Resonant atoms and molecules on the triangular lattice at filling 1

Each site of the infinite triangular lattice holds any number of atoms a and molecules b, with n = n_a + 2n_b. A site has 6 neighbours.
H = −Σ_⟨ij⟩ K_ij + Σ u_i, with K_ij = a_i†a_j + ½b_i†b_j + h.c. and u = 8n(n − 1) + 16n_b − 4(b†a² + h.c.).
Bound e, the lowest energy per site at mean density ⟨n⟩ = 1.

Bounds and percentage ranges are rounded outwards (lower ends down, upper ends up). Gaps and other percentages come from the printed numbers.

Anderson's bound writes H as a sum of overlapping cluster Hamiltonians h, each at least its lowest level. Single bonds need no chemical potential here. Each h conserves N = Σ n, so small N can be diagonalized (levels at or near the minimum are rounded down, to certified floors). For the tail of large N, h is bounded by a sum of one-site floors, since ±K_ij ≤ n_i + n_j, and b†a² + h.c. ≤ 4n_b + ¼n_a(n_a − 1) gives u ≥ −7n + 7n².
A bond has h = −K₁₂ + (1/6)(u₁ + u₂). On |b, 0⟩, |a, a⟩, |a², 0⟩ (symmetrized) it is [29/6, 0, −(2/3)√2; 0, 0, −2; −(2/3)√2, −2, 8/3]. For N = 0…2 the lowest levels are 0, −1, −1.1046. For whole n the floor is (7/6)n² − (13/6)n ≥ n − 2 on each end, so h ≥ N − 4, which is at least −1 from N = 3 on. So e ≥ 3 × (−1.1046) ≥ −3.314.

For the star of bonds around a site, let h be 0.58u − 2.39n at the centre, plus the mean of 0.42u − 0.79n − 3K over its 6 neighbours. For N = 0…10 the lowest levels are 0, −2.927, −3.743, −4.353, −4.806, −5.117, −5.284, −5.2855, −5.092, −4.712, −4.161, and none is below −3.450 from there to N = 14. For whole n the floor is 4.06n² − 9.45n ≥ n − 6.39 on the centre and 0.49n² − (673/600)n ≥ n − 137/60 on each of 6 tips, so h ≥ N − 20.09, which is at least −5.09 from N = 15 on. The stars add up to H with u replaced by u − 3.18n, so e ≥ 3.18 − 5.2855 ≥ −2.106.

Trial states bound e from above. The best Gutzwiller product of one-site states that was found has probabilities P(0), P(1), … ≈ 0.170, 0.667, 0.156, 0.007, <0.001, … with |⟨a⟩| = 0.84 and |⟨b⟩| = 0.05. From its unrounded amplitudes, on-site energy 2.583 and hopping −4.272 give e ≤ −1.689. Products of clusters of 2 sites, holding 1/6 of the bonds, give −1.707. Those of 3 sites, holding 1/3 of the bonds, give −1.730.

In the table, a cluster's bonds first have equal weights within a class, each with its share of its ends. Then each u, n and bond gets its own weight. The chemical potential is optimized for every entry. Sectors up to the listed N are certified one by one, on symmetric states, which hold the lowest level by Perron–Frobenius. A star's rim is the bonds among its tips. Gaps from the reweighted bounds to −1.730 are relative to T = 4.28, the size of the hopping energy in the cluster product.
clusters | sites | N ≤ | states in the largest sector | e ≥ (equal) | e ≥ (reweighted) | gap | seconds
bonds | 2 | 18 | 195 | −3.314 | −3.314 | 37% | 0.1
pairs of adjacent bonds | 3 | 6 | 66 | −2.777 | −2.727 | 23% | 0.07
triangles | 3 | 6 | 27 | −2.722 | −2.722 | 23% | 0.03
two triangles on one bond | 4 | 8 | 338 | −2.466 | −2.446 | 17% | 0.3
stars | 7 | 15 | 10553 | −2.122 | −2.106 | 8.8% | 2
stars with their rims | 7 | 15 | 144572 | −2.167 | −2.106 | 8.8% | 77

Once averaged over the lattice's symmetries, a state has the same ⟨n⟩, ⟨u⟩ and ⟨K⟩ throughout each class, and reweighting exploits that. The optimum of the equally weighted stars with their rims has these uncertified averages:
part | averages | its best share of the class's u or K
α: 1 site of degree 6 | ⟨n⟩ = 1.00, ⟨u⟩ = 2.40 | 0.57
β: 6 sites of degree 3 | ⟨n⟩ = 1.00, ⟨u⟩ = 2.20 | 0.43
6 bonds α–β | ⟨K⟩ = 1.46 | 0.98
6 bonds β–β | ⟨K⟩ = 1.49 | 0.02
After reweighting, ⟨u⟩ = 2.32 on sites and ⟨K⟩ = 1.47 on bonds. Leaving the weights of n, of u or of the bonds unoptimized gives −2.145, −2.165 or −2.164. With all weights free, also making equivalent sites agree on every P(n) up to n = 4 gives −2.105. At the reweighted optimum (−2.106) the 7-site cluster has N = 7, and P(n) ≈ 0.154, 0.696, 0.145, 0.005, <0.001, … on a site of degree 6, against 0.168, 0.671, 0.154, 0.007, <0.001, … in the cluster product. Thus −2.105 ≤ e ≤ −1.730, and the Gutzwiller bound is too high by 0.95% to 9.8% of T.

With the hopping scaled by s, using reweighted stars:
s | e ≥ | Gutzwiller e ≤
1/4 | −0.068 | 0.000
1/2 | −0.381 | −0.058
3/4 | −1.093 | −0.711
5/4 | −3.271 | −2.816
3/2 | −4.520 | −4.030
2 | −7.158 | −6.608
As e is concave in s, the true hopping energy at s = 1 is at least (−7.158 + 1.73)/1 = −5.428 and at most (−1.73 + 0.381)/0.5 = −2.698.